A donor in a parabolic dot

The confinement has ω_x = 0.5, ω_y = 1 and ω_z = 2. In effective atomic units and without spin, H = ½p² + 0.125x² + ½y² + 2z² − 1/r. Enclose E, the lowest level with odd parity under x → −x, even parity under y → −y and odd parity under z → −z, in the 3D continuum.

Bounds, including intermediate ones, are rounded outwards (lower ones down, upper ones up). Gaps and percentages come from the printed numbers.

Expanded, H = H₀ − 1/r with H₀ = ½p² + 0.125x² + ½y² + 2z². Its normal modes have Ω = 0.5 along x, with one quantum of 0.5 for the odd parity; Ω = 1 along y; Ω = 2 along z, with one quantum of 2 for the odd parity. So its spectrum in the sector starts at E₀ = 4.25.

Dropping the harmonic terms leaves the Coulomb level n = 3, so E ≥ −1/18. Giving 0.075p² to the attraction puts its level n = 3 at −(1/18)/0.15. Then H₀ − 0.075p² starts at 4.25·√0.85 ≥ 3.9183. Together, E ≥ 3.5479. From above, the trial function r² e^(−λr) with nℓ, abs(m) = 3d, 1 has ⟨H⟩ = 0.5λ² − (1/3)λ + 13.75/λ², and λ = 2.4 gives E ≤ 4.4672.

To prove E ≥ ε, show that H − ε has no negative eigenvalue. For a share t of the kinetic energy, write H − ε = [t(p² + λ²)/2 − 1/r] + W. The bracket is diagonal in the Sturmians, which are Coulomb functions with the common exponent λ and ⟨1/r⟩ = 1. Its entries are tλn − 1, with n = radial nodes + ℓ + 1, so only the first few are negative. If W ≥ 0, then W ≥ WP(PWP)⁻¹PW for any projector P (Aronszajn), and with P on a few Sturmians that leaves a finite matrix. For one function φ, with w = ⟨s, Wφ⟩ on each Sturmian s, the determinant changes sign, so that one negative eigenvalue is lifted, if ⟨φ, Wφ⟩ + Σw²/(tλn − 1) < 0. Sturmians left out of a table have w = 0.

Take t = 0.121, λ = 2.5 and ε = 3.606. Then H₀ − 0.0605p² starts at 4.25·√0.879 ≥ 3.9845. That is at least ε + tλ²/2 = 3.984125, so W ≥ 0. For the single Sturmian φ with nℓ, abs(m) = 3d, 1,
  Wφ = [6.5925/r − 6.731 + 0.125x² + ½y² + 2z²]φ.
The table has each operator's element between s and φ at λ = 1. By scaling, w is their sum with the weights −6.731/2.5 = −2.6924, 0.125/2.5³ = 0.008, 0.5/2.5³ = 0.032 and 2/2.5³ = 0.128, plus 6.5925 for s = φ.
s (nℓ, abs(m)) | overlap | x² | y² | z² | w | tλn − 1 | w²/(tλn − 1)
3d, 1 | 3 | 18 | 6 | 18 | 1.155 | −0.0925 | −14.42
4d, 1 | −√6/2 | −9√6 | −3√6 | −9√6 | 0.06418 | 0.21 | 0.01961
5d, 1 | 0 | 18√21/7 | 6√21/7 | 18√21/7 | 1.728 | 0.5125 | 5.826
5g, 3 | 0 | 15√2/2 | −15√2/2 | 0 | −0.2546 | 0.5125 | 0.1265
5g, 1 | 0 | −45√14/14 | −15√14/14 | 30√14/7 | 1.828 | 0.5125 | 6.520
6d, 1 | 0 | −9√14/14 | −3√14/14 | −9√14/14 | −0.3528 | 0.815 | 0.1527
6g, 3 | 0 | −3√5/2 | 3√5/2 | 0 | 0.08050 | 0.815 | 0.0080
6g, 1 | 0 | 9√35/14 | 3√35/14 | −6√35/7 | −0.5781 | 0.815 | 0.4101
The last column and ⟨φ, Wφ⟩ = 1.155 add up to −0.20 < 0. That lifts the bracket's only negative entry, so E ≥ 3.606.

Now P takes all Sturmians with n ≤ N. The upper bound is Rayleigh–Ritz's in the same shells, with its own λ, and both are checked in interval arithmetic.
N | functions | λ | t | lower | upper | gap/binding | seconds, given λ
3 | 1 | 2.7 | 0.109 | 3.614 | 4.47 | 1.4 | 0.02
4 | 2 | 3.5 | 0.076 | 3.619 | 4.28 | 1.1 | 0.01
5 | 5 | 2.9 | 0.095 | 3.643 | 3.84 | 0.33 | 0.01
7 | 14 | 2.9 | 0.0935 | 3.6532 | 3.700 | 0.079 | 0.02
9 | 30 | 4 | 0.0583 | 3.6578 | 3.672 | 0.024 | 0.02
12 | 70 | 4 | 0.05814 | 3.65948 | 3.66058 | 0.0019 | 0.06
16 | 168 | 4 | 0.05813 | 3.659584 | 3.659637 | 9.0e-5 | 0.6
22 | 440 | 6 | 0.02931 | 3.6596132 | 3.6596151 | 3.2e-6 | 4
The binding energy obeys 0.5903849 ≤ E₀ − E ≤ 0.5903868, and relative gaps use its lower end. The earlier lower bounds fall short of the best upper one by 629% (free atom), 19% (shared kinetic energy) and 9.1% (one-function projection). For a host like CdTe (mass 0.1, permittivity 10) the energy unit is 27.2 meV, so this level lies about 16.1 meV below E₀.

Keeping only the lowest angular momenta, at N = 16 and the same λ, with t searched afresh:
max ℓ | its weight in ψ at N = 22 (uncertified) | lower | upper
2 | 0.7809 | 3.620 | 4.18
4 | 0.1842 | 3.652 | 3.78
6 | 0.0300 | 3.6583 | 3.685
8 | 0.0043 | 3.65940 | 3.6645
10 | 5.7e-4 | 3.659584 | 3.66043

The best Ritz function's moments (uncertified), with the first trial's in brackets, are ⟨1/r⟩ ≈ 0.618 (0.800), ⟨x²⟩ ≈ 2.37 (1.04), ⟨y²⟩ ≈ 0.459 (0.347) and ⟨z²⟩ ≈ 0.729 (1.04).

Varying a factor on the confining frequencies:
factor | E₀ | binding at least | at most
0.3 | 1.275 | 0.33626 | 0.33627
0.7 | 2.975 | 0.49855 | 0.49857
1 | 4.25 | 0.59038 | 0.59039
1.4 | 5.95 | 0.69341 | 0.69343

The sector's lowest level of H + gz² is concave in g, and its slope is the mean ⟨z²⟩. So the chords between lower bounds at ±g and E ≤ 3.6596151 enclose that mean.
g | lower at g | lower at −g | mean ≥ | ≤
0.04 | 3.6886423 | 3.6303027 | 0.7256 | 0.7329
0.004 | 3.6625285 | 3.6566947 | 0.7283 | 0.7301
0.0004 | 3.6599048 | 3.6593215 | 0.7242 | 0.7340